Bounds on the spin states of a linear bridge between two t₂g⁴ ions

The cluster has eight orbitals and 12 electrons, with model parameters in eV:
- ions A and B: orbitals xz, yz and xy at ε = −10.4; U = 5, J = 0.8
- ligand L: orbitals x and y at ε = 0; no interaction
Each atom has Σ εᵢnᵢ + U Σ nᵢ↑nᵢ↓, plus Kanamori's (U − 5J/2)nᵢnⱼ − 2J Sᵢ·Sⱼ + J(c†ᵢ↑c†ᵢ↓cⱼ↓cⱼ↑ + h.c.) for each pair of its orbitals. The hopping −t Σσ (c†ᵢσ cⱼσ + h.c.) has t = 0.7 for A(xz)–L(x), A(yz)–L(y), B(xz)–L(x) and B(yz)–L(y).

E(S) is this finite model's lowest energy with total spin S, measured from −44 eV, the rounded minimum without hopping. Which spin is lowest, and how much of the Hilbert space does a proof need?

Bounds are rounded outwards (lower ones down, upper ones up, after a tiny safety margin that can shift even round values). Differences and percentages come from the printed numbers, and those marked ≤ are rounded up.

Write n(s) for an atom with n electrons and spin s. The atomic multiplets used below are
- A and B: 3(1/2) at −21 and −19.4; 4(1) at −22; 4(0) at −20.4 and −18; 5(1/2) at −18; 6(0) at −11.4
- L: 0 for any filling

Sort the states of spin S into classes by the multiplet on each atom, merging classes that differ by a symmetry of the bond pattern. If a state's parts have lengths xₖ, then ⟨H⟩ ≥ Σ fₖxₖ² − 2Σ τₖₗxₖxₗ, where fₖ is class k's atomic energy and τₖₗ, for l < k, is the norm of the hopping between two classes. So this comparison matrix's lowest eigenvalue bounds E(S) from below. H also conserves the parity of the electron count in each of {A(xz), L(x), B(xz)}, {A(yz), L(y), B(yz)}, A(xy) and B(xy), so each parity sector can have its own matrix, and E(S) is at least the least of their bounds. Numerically a lowest state lies in (even, even, even, even) for S = 0, 1 and 2. There the matrix has 20 classes for S = 0, 15 classes for S = 1 and four classes for S = 2, of which the table lists the main ones.

class | A L B | f | τ to earlier rows, S = 0 | τ to earlier rows, S = 1 | τ to earlier rows, S = 2 | x² at the bound, S = 0 | true weight
1 | 4(1) 4(0) 4(1) | 0 | – | – | – | 0.879 | 0.882
2 | 4(1) 4(0) 4(0) | 1.6 | no such state | – | no such state | – | –
3 | 4(0) 4(0) 4(0) | 3.2 | – | no such state | no such state | 0.0001 | 0.00004
4 | 5(1/2) 3(1/2) 4(1) | 4 | 1.40 to 1 | 1.40 to 1, 0.990 to 2 | 1.40 to 1 | 0.111 | 0.110
5 | 5(1/2) 4(0) 3(1/2) | 5 | 0.606 to 4 | 0.606 to 4 | no such state | 0.002 | 0.001
6 | 5(1/2) 3(1/2) 4(0) | 5.6 | 1.40 to 3, 0.783 to 5 | 0.990 to 2, 0.783 to 5 | no such state | 0.0008 | 0.0003
7 | 5(1/2) 4(0) 3(1/2) | 6.6 | 0.606 to 4, 0.535 to 6 | 0.606 to 4, 0.535 to 6 | no such state | 0.001 | 0.0009
8 | 5(1/2) 2(0) 5(1/2) | 8 | 1.48 to 4, 0.990 to 6 | 1.48 to 4, 0.990 to 6 | no such state | 0.004 | 0.004
9 | 5(1/2) 2(1) 5(1/2) | 8 | 0.495 to 4, 1.31 to 6 | 0.857 to 4, 1.07 to 6 | 0.990 to 4 | 0.0007 | 0.0006
10 | 5(1/2) 3(1/2) 4(0) | 8 | 0.572 to 7, 0.700 to 8, 0.700 to 9 | 0.572 to 7, 0.700 to 8, 0.572 to 9 | no such state | 0.0001 | 0.00003
11 | 6(0) 2(0) 4(1) | 10.6 | no such state | 0.990 to 4 | no such state | – | –
12 | 6(0) 2(1) 4(1) | 10.6 | 0.990 to 4 | 0.990 to 4 | 0.990 to 4 | 0.001 | 0.001
13 | 6(0) 3(1/2) 3(1/2) | 11.6 | 0.700 to 5, 0.857 to 12 | 0.700 to 5, 0.495 to 11, 0.700 to 12 | no such state | 0.00003 | 0.00002
14 | 6(0) 1(1/2) 5(1/2) | 14.6 | 1.21 to 8, 1.21 to 9, 1.21 to 12 | 1.21 to 8, 0.990 to 9, 0.700 to 11, 0.990 to 12 | no such state | 0.0001 | 0.00009
the rest | … | … | … | … | … | 0.00006 | 0.00002

With their entries unrounded, the whole matrices' lowest eigenvalues are at least −0.4966, −0.5879 and −0.4606. Next, keep all states below a cut in f. Alone they give an upper bound. Keeping their coupling to the rest, whose own block is replaced by floors from its comparison matrix, gives a lower bound. For S = 0 the cuts keep 9, 9, 170, 237 and 323 of 336 states. The last row is a verified diagonalization, and the others took 2.0 s in all.

method | E(0) | E(1) | E(2)
classes by charge alone | ≥ −0.532 | ≥ −0.543 | ≥ −0.508
classes by multiplet | ≥ −0.517 | ≥ −0.704 | ≥ −0.508
classes by multiplet and parity | ≥ −0.497 | ≥ −0.588 | ≥ −0.461
cut at 1 eV | [−0.497, 0.001] | [−0.588, 0.001] | [−0.461, 0.001]
cut at 3 eV | [−0.497, 0.001] | [−0.588, 0.001] | [−0.461, 0.001]
cut at 6 eV | [−0.497, −0.447] | [−0.495, −0.445] | [−0.461, −0.441]
cut at 10 eV | [−0.495, −0.482] | [−0.483, −0.472] | [−0.461, −0.452]
cut at 16 eV | [−0.495, −0.494] | [−0.483, −0.482] | [−0.461, −0.460]
all states | [−0.4941, −0.4940] | [−0.4828, −0.4827] | [−0.4606, −0.4605]

For S = 0 the multiplet bound in the sector shown misses the last row's upper end by 0.0026 eV, or 0.53% of |E(0)|, which measures the gain from hopping. Making the true state's couplings between classes all negative changes nothing, so the slack comes from its parts not attaining the norms and floors. Finer classes needn't help: for S = 1, splitting the charge classes by multiplet lowers the bound. The ground state is a singlet, and the triplet is 11.2 to 11.4 meV higher. Given its upper bound, the rows down to the cut at 10 eV already exclude the other spins shown. Comparing the bounds by multiplet and parity with each other would wrongly favour S = 1. Successive intervals from S = 0 are in the ratio 1 : 1.96, where a Heisenberg coupling gives 1 : 2 and pure double exchange gives equal ones.

With every hopping scaled, the bound by multiplet and parity and a numerical eigenvector give these brackets.

factor | E(0) | E(1) | E(2) | width/|E(0)|
0.25 | [−0.03065, −0.03064] | [−0.03102, −0.03059] | [−0.03050, −0.03049] | ≤0.04%
0.5 | [−0.12282, −0.12277] | [−0.1288, −0.1220] | [−0.12047, −0.12046] | 0.041%
1.5 | [−1.151, −1.121] | [−1.637, −1.068] | [−0.97224, −0.97223] | 2.7%
2 | [−2.160, −2.012] | [−3.171, −1.855] | [−1.60720, −1.60719] | 7.4%